Is the CCSD density matrix that of any state? The nitrite ion (NO₂⁻) with N–O at 2.1 Å, (6e, 6o)

The model geometry is C2v, with these bond lengths in Å: each N–O 1.25. Angle: O1–N–O2 117°. From there N–O1 and N–O2 are set to 2.1 Å, the pieces moving rigidly. H is the Coulomb Hamiltonian of 6 electrons in the 6 natural orbitals of a ¹A₁ CASSCF/cc-pVDZ solution, with 9 inner orbitals (5 a₁, 1 b₁, 3 b₂) kept full. This finite model is defined by its integrals in double precision, and its lower bounds say nothing about the continuum.

Orbitals (C2v labels; main atomic weights):
1 (b₂): σ(N–O); O 2p 67%, N 2p 33%
2 (a₁): σ(N–O); O 2p 61%, N 2p 37%
3 (a₂): nonbonding π; O 2p 100%
4 (b₁): nonbonding π; O 2p 97%
5 (a₁): σ*(N–O); N 2p 61%, O 2p 35%
6 (b₂): σ*(N–O); N 2p 64%, O 2p 32%

The determinant Φ with occupations |222000⟩ lies at −203.4211 hartree. E is H's lowest singlet eigenvalue, in millihartree (mEh) from there, and −E will be called the correlation energy. Which positivity conditions do the CCSD moments break, and does that take the CCSD energy below E?

Energy bounds are rounded outwards (lower ones down, upper ones up), and the Hartree–Fock, MP2, CCSD and CCSD(T) energies towards E. The bounds' gaps, and the percentages that follow, come from the printed numbers.

⟨H⟩ is linear in the one- and two-electron density matrices (the moments), so its minimum under conditions that every state obeys is a lower bound, here certified in interval arithmetic. The minimizing moments are called the optimum. With annihilators a, occupations n = a†a and their total N, ⟨B†B⟩ ≥ 0 for any linear combination B of monomials aa (D), a†a† (Q) or a†a (G). For aaa (T1) or a†aa (T2), the three-electron terms cancel in ⟨B†B + BB†⟩ ≥ 0. The moments are spin-invariant, and obey the sum rules ⟨X(N − 6)⟩ = ⟨XS_z⟩ = 0 for X = 1 or a†a.

Full CI (52 ¹A₁ functions) gives a state Ψ with the leading weights |222000⟩ 0.371, |220200⟩ 0.328, |112011⟩ 0.050, |110211⟩ 0.046, |121110⟩ 0.037, |211101⟩ 0.035. Ψ proves E ≤ −496.02 and is numerically exact, so a lower bound's gap to that is its own slack. MP2, CCSD (iterated from the CISD amplitudes) and CCSD(T) are floating-point values for the same H, on the restricted Hartree–Fock solution that Φ relaxes to. Its HOMO–LUMO gap is 0.16 hartree. In mEh from Φ, it lies at −6.65, MP2 at −654.07, CCSD at −509.76 and CCSD(T) at −517.44.

The CCSD moments are symmetrized matrix elements between its left (Λ) and right states. They obey the sum rules and give its energy, but since the two states differ, squares need not be positive. Like the optima, they are uncertified. In this selection, n with no arrow counts both spins, and S is an orbital's spin.
rounded mean of | Ψ | CCSD | DQG+T1+T2 | DQG
n₁ | 1.744 | 1.648 | 1.712 | 1.704
n₂ | 1.692 | 1.633 | 1.641 | 1.633
n₃ | 1.053 | 0.845 | 1.128 | 1.134
n₄ | 0.947 | 1.155 | 0.906 | 0.908
n₅ | 0.306 | 0.367 | 0.337 | 0.354
n₆ | 0.257 | 0.352 | 0.276 | 0.269
a†₄↑a†₄↓a₃↓a₃↑ | −0.456 | −0.390 | −0.428 | −0.452
a†₅↑a†₅↓a₂↓a₂↑ | −0.207 | −0.110 | −0.201 | −0.255
a†₆↑a†₆↓a₁↓a₁↑ | −0.162 | −0.088 | −0.158 | −0.223
S₅·S₆ | −0.071 | −0.086 | −0.068 | −0.073
S₁·S₂ | −0.071 | −0.086 | −0.073 | −0.056

An eigenvalue is the least value of a condition's mean square over B with coefficients of norm 1. For the CCSD moments:
condition | eigenvalue | its operator B
D | −0.086 | 0.59 a₆↓a₄↑ − 0.59 a₆↑a₄↓ + 0.38 a₃↓a₂↑ − 0.38 a₃↑a₂↓ + …
Q | −0.084 | 0.60 a†₂↑a†₃↓ − 0.60 a†₂↓a†₃↑ + 0.38 a†₄↑a†₆↓ − 0.38 a†₄↓a†₆↑ + …
G | −0.15 | 0.44 a†₃↑a₆↑ + 0.44 a†₃↓a₆↓ − 0.37 a†₂↑a₄↑ − 0.37 a†₂↓a₄↓ + 0.32 a†₄↑a₂↑ + …
T1 | −0.12 | 0.47 a₅↓a₅↑a₄↑ − 0.46 a₆↓a₆↑a₄↑ + 0.40 a₆↑a₃↓a₂↑ + 0.36 a₅↑a₃↓a₁↑ − 0.34 a₆↓a₃↑a₂↑ + …
T2 | −0.27 | 0.39 n₄↓a₃↑ + 0.35 n₄↑a₃↑ + 0.31 n₆↑a₃↑ + 0.30 n₅↑a₃↑ + 0.26 a†₂↓a₆↑a₄↓ + …

CCSD violates D, for example on orbitals 2 [σ(N–O)], 3, 4 [nonbonding π] and 6 [σ*(N–O)]. Take B₁ = a₃↓a₂↑ and B₂ = a₆↓a₄↑.
rounded mean of | Ψ | CCSD
B₁†B₁ = n₂↑n₃↓ | 0.454 | 0.287
B₂†B₂ = n₄↑n₆↓ | 0.069 | 0.048
B₁†B₂ = a†₂↑a†₃↓a₆↓a₄↑ | −0.097 | −0.206
In the last column the cross term's size exceeds the Cauchy–Schwarz limit √(0.287×0.048) = 0.117. For B = B₁ + 2B₂, ⟨B†B⟩ = 0.287 + 4×0.048 − 4×0.206 = −0.345, against 0.342 in Ψ.

CCSD violates Q, for example on orbitals 1 [σ(N–O)], 3, 4 [nonbonding π] and 5 [σ*(N–O)]. Take B₁ = a†₄↑a†₅↓ and B₂ = a†₁↑a†₃↓.
rounded mean of | Ψ | CCSD
B₁†B₁ = (1−n₄↑)(1−n₅↓) = 1 − n₄↑ − n₅↓ + n₄↑n₅↓ | 0.455 | 0.288
B₂†B₂ = (1−n₁↑)(1−n₃↓) = 1 − n₁↑ − n₃↓ + n₁↑n₃↓ | 0.070 | 0.049
B₁†B₂ = a₅↓a₄↑a†₁↑a†₃↓ = a†₁↑a†₃↓a₅↓a₄↑ | 0.098 | 0.206
In the last column the cross term's size exceeds the Cauchy–Schwarz limit √(0.288×0.049) = 0.119. For B = B₁ − 2B₂, ⟨B†B⟩ = 0.288 + 4×0.049 − 4×0.206 = −0.340, against 0.343 in Ψ.

CCSD violates G, for example on orbitals 2 [σ(N–O)], 3, 4 [nonbonding π] and 6 [σ*(N–O)]. Take B₁ = a†₄↓a₂↓ and B₂ = a†₃↑a₆↑.
rounded mean of | Ψ | CCSD
B₁†B₁ = n₂↓(1−n₄↓) = n₂↓ − n₂↓n₄↓ | 0.453 | 0.296
B₂†B₂ = (1−n₃↑)n₆↑ = n₆↑ − n₃↑n₆↑ | 0.068 | 0.058
B₁†B₂ = a†₂↓a₄↓a†₃↑a₆↑ = a†₂↓a†₃↑a₆↑a₄↓ | −0.097 | −0.206
In the last column the cross term's size exceeds the Cauchy–Schwarz limit √(0.296×0.058) = 0.131. For B = B₁ + 2B₂, ⟨B†B⟩ = 0.296 + 4×0.058 − 4×0.206 = −0.296, against 0.337 in Ψ.

CCSD violates T1, for example on orbitals 2 [σ(N–O)] and 3, 4 [nonbonding π]. Take B₁ = a₄↓a₄↑a₂↑ and B₂ = a₃↓a₃↑a₂↑ (braces are anticommutators).
rounded mean of | Ψ | CCSD
{B₁†, B₁} = n₂↑n₄↑n₄↓ + (1−n₂↑)(1−n₄↑)(1−n₄↓) = 1 − n₂↑ − n₄↑ − n₄↓ + n₂↑n₄↑ + n₂↑n₄↓ + n₄↑n₄↓ | 0.436 | 0.570
{B₂†, B₂} = n₂↑n₃↑n₃↓ + (1−n₂↑)(1−n₃↑)(1−n₃↓) | 0.477 | 0.171
{B₁†, B₂} = [n₂↑ + (1−n₂↑)]a†₄↑a†₄↓a₃↓a₃↑ = a†₄↑a†₄↓a₃↓a₃↑ | −0.456 | −0.390
In the last column the cross term's size exceeds the Cauchy–Schwarz limit √(0.570×0.171) = 0.312. For B = B₁ + 2B₂, ⟨B†B + BB†⟩ = 0.570 + 4×0.171 − 4×0.390 = −0.306, against 0.520 in Ψ.

CCSD violates T2, for example on orbitals 2 [σ(N–O)] and 3, 4 [nonbonding π]. Take B₁ = a†₂↓a₃↓a₃↑ and B₂ = a†₂↓a₄↓a₄↑.
rounded mean of | Ψ | CCSD
{B₁†, B₁} = (1−n₂↓)n₃↑n₃↓ + n₂↓(1−n₃↑)(1−n₃↓) = n₂↓ − n₂↓n₃↑ − n₂↓n₃↓ + n₃↑n₃↓ | 0.436 | 0.570
{B₂†, B₂} = (1−n₂↓)n₄↑n₄↓ + n₂↓(1−n₄↑)(1−n₄↓) | 0.477 | 0.171
{B₁†, B₂} = [(1−n₂↓) + n₂↓]a†₃↑a†₃↓a₄↓a₄↑ = a†₃↑a†₃↓a₄↓a₄↑ | −0.456 | −0.390
In the last column the cross term's size exceeds the Cauchy–Schwarz limit √(0.570×0.171) = 0.312. For B = B₁ + 2B₂, ⟨B†B + BB†⟩ = 0.570 + 4×0.171 − 4×0.390 = −0.306, against 0.520 in Ψ.

The lower bounds L are:
conditions | L | gap over −E | seconds
DQ | −1814.58 | 266% | 0.03
DQG | −522.52 | 5.3% | 0.06
DQG+T1 | −510.36 | 2.9% | 0.3
DQG+T1+T2 | −499.56 | 0.71% | 0.4
Each comes with an identity ⟨H⟩ − L = a sum of squares, which holds for any moments that obey the sum rules. Split by condition, the certificates found give, in mEh:
certificate | moments | D | Q | G | T1 | T2 | rounding | ⟨H⟩ − L
DQ | Ψ | 657.75 | 660.80 | – | – | – | 0.01 | 1318.56
DQ | CCSD | 643.86 | 660.96 | – | – | – | 0.00 | 1304.82
DQG | Ψ | 2.47 | 4.44 | 19.59 | – | – | 0.00 | 26.50
DQG | CCSD | 6.60 | −6.99 | 13.14 | – | – | 0.01 | 12.76
DQG+T1 | Ψ | 1.45 | 0.18 | 9.71 | 2.99 | – | 0.01 | 14.34
DQG+T1 | CCSD | 2.13 | −1.77 | 1.16 | −0.93 | – | 0.01 | 0.60
DQG+T1+T2 | Ψ | 0.02 | 0.15 | 1.48 | 0.26 | 1.62 | 0.01 | 3.54
DQG+T1+T2 | CCSD | −1.31 | −2.29 | −3.96 | −2.34 | −0.31 | 0.01 | −10.20

Only DQG+T1+T2 shows that CCSD is below E, and puts it at least 10.20 mEh below (about 2.1% of −E). The most negative term of the DQG+T1+T2 certificate is from G. DQG+T1 already shows that CCSD(T) is below E, and DQG+T1+T2 puts it at least 17.88 mEh below (about 3.6% of −E). DQG already shows that MP2 is below E, and DQG+T1+T2 puts it at least 154.51 mEh below (about 31% of −E).